Relaxation of a shock in a biased exclusion process with up to 2 particles a site

A particle hops from a site with a to a neighbour with b at rate u(a)v(b) times 16/17 to the right and 1/17 to the left, where u(1…2) = 1, 3 and v(0…1) = 1, 4. Detailed balance makes minus the generator similar to a symmetric H = Σhᵢ on the infinite chain. Bound Δ, the infimum of its positive spectrum over finite changes to the empty chain, the full chain and the kink that is empty on the left and full on the right.

All bounds are rounded outwards (lower ones down, upper ones up). The percentage width comes from the printed bounds, as does the percentage after “more than”, which is rounded up.

By occupations, minus the generator has these nonzero blocks on one bond:
01 10: [[1,−1], [−16,16]]/17, eigenvalues 0, 1
02 11 20: [[3,−3,0], [−64,68,−4], [0,−48,48]]/17, characteristic polynomial x(289x² − 2023x + 3228), eigenvalues 0, 2.46, 4.54
12 21: [[12,−12], [−192,192]]/17, eigenvalues 0, 12
The largest eigenvalue of any block is at most 12. The slowest blocks on two bonds are
001 010 100: [[1,−1,0], [−16,17,−1], [0,−16,16]]/17, eigenvalues 0, 13/17, 21/17
002 011 020 101 110 200: [[3,−3,0,0,0,0], [−64,69,−4,−1,0,0], [0,−48,51,0,−3,0], [0,−16,0,17,−1,0], [0,0,−64,−16,84,−4], [0,0,0,0,−48,48]]/17, eigenvalues 0, 0.964, 2.27, 2.73, 4.51, …
012 021 102 111 120 201 210: [[13,−12,−1,0,0,0,0], [−192,195,0,−3,0,0,0], [−16,0,19,−3,0,0,0], [0,−64,−64,136,−4,−4,0], [0,0,0,−48,60,0,−12], [0,0,0,−48,0,49,−1], [0,0,0,0,−192,−16,208]]/17, eigenvalues 0, 1.07, 2.48, 2.87, 8.16, …
022 112 121 202 211 220: [[3,−3,0,0,0,0], [−64,80,−12,−4,0,0], [0,−192,204,0,−12,0], [0,−48,0,51,−3,0], [0,0,−192,−64,260,−4], [0,0,0,0,−48,48]]/17, eigenvalues 0, 2.46, 2.79, 4.31, 11.3, …
122 212 221: [[12,−12,0], [−192,204,−12], [0,−192,192]]/17, eigenvalues 0, 156/17, 252/17

Upper bounds. A lone particle or hole has the band w(1 − (8/17)cos k), with w = 1 or 12, so Δ ≤ 9/17. A kink's sector has exactly one zero mode, so by min–max the second level of any truncation is at least Δ. The configurations …00122…, …001022…, …002122…, …0010022…, …0011122…, …0022122… give [[13,−1,−12,0,0,0], [−16,20,0,−1,−3,0], [−192,0,207,0,−3,−12], [0,−16,0,20,0,0], [0,−64,−64,0,149,0], [0,0,−192,0,0,207]]/17, whose lowest level is about 0.00614 and whose second is at most 0.935. A droplet, a few particles in the empty chain or holes in the full one, has no zero mode, so its first level counts. It is taken up to translation, at k = 0. Keeping more and more configurations:
sector of | configurations kept | Δ ≤ | seconds, including any abandoned larger truncations
…0022… | 5, 19, 147 | 1.75, 0.785, 0.581 | 0.8
…00122… | 6, 22, 164 | 0.935, 0.678, 0.569 | 0.8
…00200… | 3, 5, 9, 15, 31 | 1.79, 1.31, 1.13, 1.09, 1.07 | 0.05
…002100… | 8, 19, 53, 134, 526 | 2.45, 2.35, 1.84, 1.68, 1.61 | 1
…22022… | 3, 5, 9, 15, 31 | 2.78, 2.78, 2.78, 2.78, 2.78 | 0.05
…220122… | 8, 19, 53, 134, 526 | 2.82, 2.82, 2.82, 2.82, 2.82 | 1

Lower bounds. Let εₘ be the least nonzero level of m consecutive terms with open ends. Terms more than 1 apart commute, so their products are ≥ 0, and ‖h‖ ≤ 12. Squaring the block and adding its translates, as Knabe did, then gives Δ ≥ (mεₘ − 12)/(m − 1), which no length below makes positive. More flexibly, a semidefinite program makes Σᵢⱼhᵢhⱼ/(m − |i − j|) − γΣhᵢ/m + Y⊗1 − 1⊗Y ≥ 0 on the block, where Y acts on the excited states of m − 1 terms, within each class of strings that they connect. Over all translates Y cancels and only distant products are missing, so H² ≥ γH and Δ ≥ γ.
m | largest matrix | εₘ ≥ | particles in it | unknowns in Y | γ | seconds
2 | 7 | 13/17 | 1 | 5 | 0.529411 | 0.03
3 | 19 | 0.6672 | 1 | – | not run | <0.01
4 | 51 | 0.6192 | 1 | – | not run | 0.02
5 | 141 | 0.5924 | 1 | – | not run | 0.05
6 | 393 | 0.5760 | 1 | – | not run | 0.4

At m = 2, setting Y = 0 costs under 0.1% of γ.

So 0.529411 ≤ Δ ≤ 9/17, a width of under 0.001% of the upper bound. No kink or droplet has a positive level more than 0.00015% below the lower of the lone particle's and hole's bands.